The best shape of cluster for the Hubbard model on the simple cubic lattice at n = 3/4

Spin-½ electrons move on an infinite three-dimensional lattice. The bond vectors, in the lattice basis, are (1,0,0), (0,1,0), (0,0,1). Each site has six bonds.

  H = −Σ_bonds t T_ij + Σ_sites U d_i,

with T_ij = Σ_σ (c†_iσ c_jσ + h.c.), n_i = n_i↑ + n_i↓ and d_i = n_i↑ n_i↓. Here t = 1 and U = 1. There are n = 3/4 electrons per site, and e is the ground-state energy per site.

Which of these clusters of six sites gives the highest lower bound on e? Sites are named by position, so 100 is the site at (1,0,0).
  (a) 001 002 010 101 110 111
  (b) 001 002 010 011 100 101
  (c) 010 011 012 021 101 111
  (d) 001 010 011 012 021 111
  (e) 001 002 010 011 101 102
  (f) 001 002 010 011 101 111
  (g) 000 001 010 011 100 111
  (h) 000 001 010 101 110 111
  (i) 000 001 010 011 100 101

Bounds are rounded outwards (lower ones down, upper ones up). Gaps come from the printed numbers.

Averaging a ground state over the lattice's symmetries keeps its energy and gives equivalent terms equal means. So if a cluster operator h has the same total coefficient, for each type of term, as one cell of H − μ Σ n_i, then e − 0.75μ = ⟨h⟩, which is at least the lowest level λ of h over all sectors of particle number and Sᶻ. Each bound has its own best μ, and a cluster's means refer to a mixture of the lowest states of h with the right density. A cell has three bonds, so with the sites numbered as listed, equal weights are:
cluster | bonds | shape | weight of a bond | of a site
(a) | 12 14 35 46 56 | path | 3/5 | 1/6
(b) | 12 14 16 34 56 | tree | 3/5 | 1/6
(c) | 12 23 24 26 56 | tree | 3/5 | 1/6
(d) | 13 23 34 35 36 | star | 3/5 | 1/6
(e) | 12 14 15 26 34 56 | 4-ring, two dangling sites | 1/2 | 1/6
(f) | 12 14 15 34 46 56 | 4-ring, two dangling sites | 1/2 | 1/6
(g) | 12 13 15 24 34 46 | 4-ring, two dangling sites | 1/2 | 1/6
(h) | 12 13 24 35 46 56 | 6-ring | 1/2 | 1/6
(i) | 12 13 15 24 26 34 56 | two 4-rings | 3/7 | 1/6

Upper bounds come from trial states. Uncorrelated sites, filled at random so as to minimize just the on-site terms, have energy 0. A Hartree–Fock state with no appreciable local spins and about equal densities on all sites gives e ≤ −1.7528. Separate rods holding 2/3 of the bonds, in matrix-product states of bond dimension 50, give e ≤ −1.2989. A gap is the distance from a lower bound to −1.7528, relative to the energy 1.7528 gained over the uncorrelated sites.

Each bound is at its best μ. N lists the particle numbers in one optimal mixture, with uncertified probabilities.
cluster | equal weights | optimized weights | gap | N | seconds
(a) | −3.6541 | −3.5256 | 101% | 4 (0.518), 5 (0.465), 6 (0.017) | 0.3
(b) | −3.5328 | −3.2012 | 83% | 4 (0.50), 5 (0.50) | 0.5
(c) | −3.3440 | −2.7729 | 58% | 3 (0.033), 4 (0.674), 5 (0.168), 6 (0.031), 7 (0.075), 8 (0.015), others (0.004) | 0.7
(d) | −2.5959 | −2.4673 | 41% | 2 (0.10), 3 (0.14), 4 (0.26), 5 (0.28), 6 (0.13), 7 (0.06), 8 (0.02), others (0.01) | 0.4
(e) | −3.1678 | −2.8579 | 63% | 4 (0.63), 5 (0.24), 6 (0.13) | 0.7
(f) | −3.0513 | −2.8341 | 62% | 3 (0.027), 4 (0.447), 5 (0.526) | 0.4
(g) | −3.0985 | −2.8506 | 63% | 4 (0.50), 5 (0.50) | 0.3
(h) | −3.1290 | −3.1290 | 79% | 4 (0.50), 5 (0.50) | 0.2
(i) | −2.8804 | −2.7489 | 57% | 4 (0.50), 5 (0.50) | 0.2

Cluster (d) is best either way. More bonds do not settle it: (i) has 7, against 5 in (d). Reweighting helps (c) most, by 0.5711.

The weights of (a), at μ = −1.72, round to
  h = −0.63(T_12 + T_35)/2 − 1.44(T_14 + T_56)/2 − 0.93 T_46 + 0.4(d_1 + d_5)/2 − 0.01(d_2 + d_3)/2 + 0.61(d_4 + d_6)/2 + 0.59(n_1 + n_5)/2 + 0.1(n_2 + n_3)/2 + 1.03(n_4 + n_6)/2.
With 0, 1, 2, … electrons the lowest levels are about 0.00, −0.89, −1.72, −1.99, −2.236, −2.235, −2.235, −1.92, −1.58, −0.63, 0.37, 2.35, 4.44. The proved minimum gives e ≥ −2.2358 − 1.72 × 0.75 = −3.5258. A separate certificate, not shown, has less rounded coefficients, and its own minimum over all particle numbers gives −3.5256.

The weights of (i), at μ = −1.21, round to
  h = −0.64 T_12 − 1.88(T_13 + T_15 + T_24 + T_26)/4 − 0.48(T_34 + T_56)/2 + 0.83(d_1 + d_2)/2 + 0.17(d_3 + d_4 + d_5 + d_6)/4 + 0.34(n_1 + n_2)/2 + 0.87(n_3 + n_4 + n_5 + n_6)/4.
The levels are about 0.00, −0.95, −1.815, −1.834, −1.843, −1.841, −1.816, −1.34, −0.85, −0.30, 0.28, 1.80, 3.42. The proved minimum gives e ≥ −1.8429 − 1.21 × 0.75 = −2.7504. A separate certificate with less rounded coefficients gives −2.7489.

For (d), at μ = −0.33, h is the sum over rows of the coefficient times the average of the operators.
operators | equal share | mean at equal shares (uncertified) | optimized coefficient, rounded
d_i, total 1:
  d_1, d_2, d_4, d_5, d_6 | 5/6 | 0.05 | 0
  d_3 | 1/6 | 0.24 | 1
n_i, total 0.33:
  n_1, n_2, n_4, n_5, n_6 | 5/6 | 0.70 | 0
  n_3 | 1/6 | 0.99 | 0.33
The terms that leave no choice add −3(T_13 + T_23 + T_34 + T_35 + T_36)/5.
The levels are about 0.00, −1.19, −2.220, −2.220, −2.220, −2.220, −2.220, −2.220, −2.220, −2.220, −2.220, −0.50, 1.66. The proved minimum gives e ≥ −2.2198 − 0.33 × 0.75 = −2.4673. Equal weights let ⟨n_3⟩ exceed ⟨n_1⟩ by 0.29, and the optimum brings both to about 0.75.

The gap 0.7145 of (d) splits among the terms of H by the difference of their uncertified means:
term | coefficient per site | mean in the bound | in the best trial state | part of the gap
T_ij | −3 | 0.86282 | 0.63116 | 0.6950
d_i | 1 | 0.12124 | 0.14062 | 0.0194
These approximate parts add up to 0.7144.

Two shapes can share H, each adding its own λ. Pairing (d) with (a), (b), (c), (e), (f), (g), (h) or (i) gains nothing at this precision.

Result: −2.4673 ≤ e ≤ −1.7528, a gap of 41%. The lower bound comes from cluster (d), as worked above.

With U tripled, the optimized bounds become (a) −3.2822, (b) −2.9679, (c) −2.5588, (d) −2.2604, (e) −2.6387, (f) −2.6140, (g) −2.6242, (h) −2.9107 and (i) −2.5258, so the lead is unchanged.